Ground state of a quantum tree with six Dirichlet ends

The wires are BC, BD, CE, HJ, LM, MN, CO, GO of length 1; AB, DF, DG, GH, HI, IL, JK, IO, JO, LO, MO of length 2. On each, the Hamiltonian is −d²/dx². At an end marked O, ψ = 0. At the vertices A to N, ψ is continuous and its outgoing slopes add up to zero. Bound the lowest level λ₁.

Bounds are rounded outwards (lower ones down, upper ones up), and the tabulated energies are rounded up. Gaps come from the printed bounds.

The total length is 30, and cutting AB, CE, DF, JK or MN would isolate a part from O, so rearrangement onto an interval with one free end gives λ₁ ≥ π²/3600 ≥ 0.00274.

The torsion function w solves −w″ = 1. Its vertex values, named after the vertices, obey Σ(own − neighbour's)/ℓ = Σℓ/2, summed over a vertex's wires, of lengths ℓ:

A − B = 2
−A + 5B − 2C − 2D = 4
−2B + 6C − 2E = 3
−2B + 4D − F − G = 5
−2C + 2E = 1
−D + F = 2
−D + 4G − H = 5
−G + 4H − I − 2J = 5
−H + 3I − L = 6
−2H + 4J − K = 5
−J + K = 2
−I + 4L − 2M = 5
−2L + 5M − 2N = 4
−2M + 2N = 1

So (A, B, C, D, E, F, G, H, I, J, K, L, M, N) = (5712, 4764, 2856, 5250, 3093, 6198, 2904, 3996, 3170, 3770, 4718, 2670, 2570, 2807)/474.

wire | ℓ | w, with x from the first end | maximum | ∫w | ∫w²
AB | 2 | 952/79 − x²/2 | 12.05 at A | 22.77 | 259.9
BC | 1 | 794/79 − 557x/158 − x²/2 | 10.05 at B | 8.12 | 67.3
BD | 1 | 794/79 + 241x/158 − x²/2 | 11.08 at D | 10.65 | 113.4
CE | 1 | 476/79 + x − x²/2 | 6.525 at E | 6.36 | 40.5
DF | 2 | 875/79 + 2x − x²/2 | 13.076 at F | 24.82 | 308.7
DG | 2 | 875/79 − 233x/158 − x²/2 | 11.08 at D | 17.87 | 163.8
GH | 2 | 484/79 + 170x/79 − x²/2 | 8.430 at H | 15.22 | 116.8
HI | 2 | 666/79 + 61x/474 − x²/2 | 8.439 at x = 61/474 | 15.78 | 125.1
HJ | 1 | 666/79 + 11x/474 − x²/2 | 8.431 at x = 11/474 | 8.28 | 68.5
IL | 2 | 1585/237 + 112x/237 − x²/2 | 6.799 at x = 112/237 | 12.99 | 84.6
JK | 2 | 1885/237 + 2x − x²/2 | 9.954 at K | 18.57 | 173.2
LM | 1 | 445/79 + 137x/474 − x²/2 | 5.675 at x = 137/474 | 5.61 | 31.5
MN | 1 | 1285/237 + x − x²/2 | 5.922 at N | 5.76 | 33.1
CO | 1 | 476/79 − 873x/158 − x²/2 | 6.025 at C | 3.10 | 12.6
GO | 1 | 484/79 − 889x/158 − x²/2 | 6.127 at G | 3.15 | 13.0
IO | 2 | 1585/237 − 1111x/474 − x²/2 | 6.688 at I | 7.35 | 34.5
JO | 2 | 1885/237 − 1411x/474 − x²/2 | 7.954 at J | 8.62 | 47.7
LO | 2 | 445/79 − 287x/158 − x²/2 | 5.633 at L | 6.30 | 25.2
MO | 2 | 1285/237 − 811x/474 − x²/2 | 5.422 at M | 6.09 | 23.5

For a positive function, the least value of −w″/w is a lower bound (Barta), so λ₁ ≥ 1/max w ≥ 0.07647. As a trial state, w gives λ₁ ≤ ∫w/∫w² ≈ 207.4/1743, at most 0.1190.

Grounding one more vertex (ψ = 0 there) gives a lowest level of at most λ₂. The new torsion function peaks at 29/3 for A, 9.348 for B, 29/3 for C, 9.047 for D, 11.36 for E, 9.505 for F, 48/5 for G, 197/17 for H, 12.58 for I, 12.23 for J, 12.70 for K, 12.91 for L, 12.99 for M and 13.03 for N. With D grounded it has A = 14/3, B = 8/3, C = 7/3, E = 17/6, F = 2, G = 172/57, H = 403/57, I = 1055/171, J = 1205/171, K = 1547/171, L = 310/57, M = 905/171, N = 1981/342 and peaks at K, so Barta gives λ₂ ≥ 0.110.

The energy of w is 207.4/1743 ≈ 0.1190, and its variance is 30/1743 − 0.1190² ≈ 0.00305. Temple's inequality needs λ₂ above that energy, so 0.11 is of no use with w. Each further step solves −v″ = w and replaces w by v. The table gives its energy and variance, and Temple's bound both with λ₂ ≥ 0.11 and with λ₂ ≥ 0.165, which an exact count of levels proves.

step | upper | variance | lower, with 0.11 | with 0.165 | smaller gap/upper | time so far
1 | 0.1190 | 0.00305 | no bound | 0.0526 | 56% | <1 ms
2 | 0.11044 | 0.000326 | no bound | 0.1044 | 5.5% | 3 ms
3 | 0.10762 | 0.000115 | 0.0593 | 0.1056 | 1.9% | 6 ms
4 | 0.106534 | 4.443×10⁻⁵ | 0.09371 | 0.10577 | 0.72% | 10 ms

With the bound on λ₂ at 1.55 times the last energy, this converges slowly. On a wire of length ℓ, a solution of energy k² is fixed by its end values, which allows an exact count. The number of levels below k² is Σ⌊kℓ/π⌋ plus the number of negative Gaussian pivots of the vertex matrix with diagonal Σ cot kℓ and off-diagonals −1/sin kℓ.

Here every kℓ is below π, so only the pivots count.

k | pivots, A to N | count
0.3252 | 1.31, 5.17, 7.00, 3.19, 1.34, 0.315, 1.43, 3.69, 3.20, 2.32, 0.140, 2.63, 3.53, 0.188 | 0
0.3253 | 1.31, 5.17, 7.00, 3.19, 1.34, 0.315, 1.42, 3.67, 3.20, 2.31, 0.132, 2.45, 3.25, −0.044 | 1

The count alone gives 0.105755 ≤ λ₁ ≤ 0.105821. The iteration's best lower bound is sharper, so in all 0.10577 ≤ λ₁ ≤ 0.105821.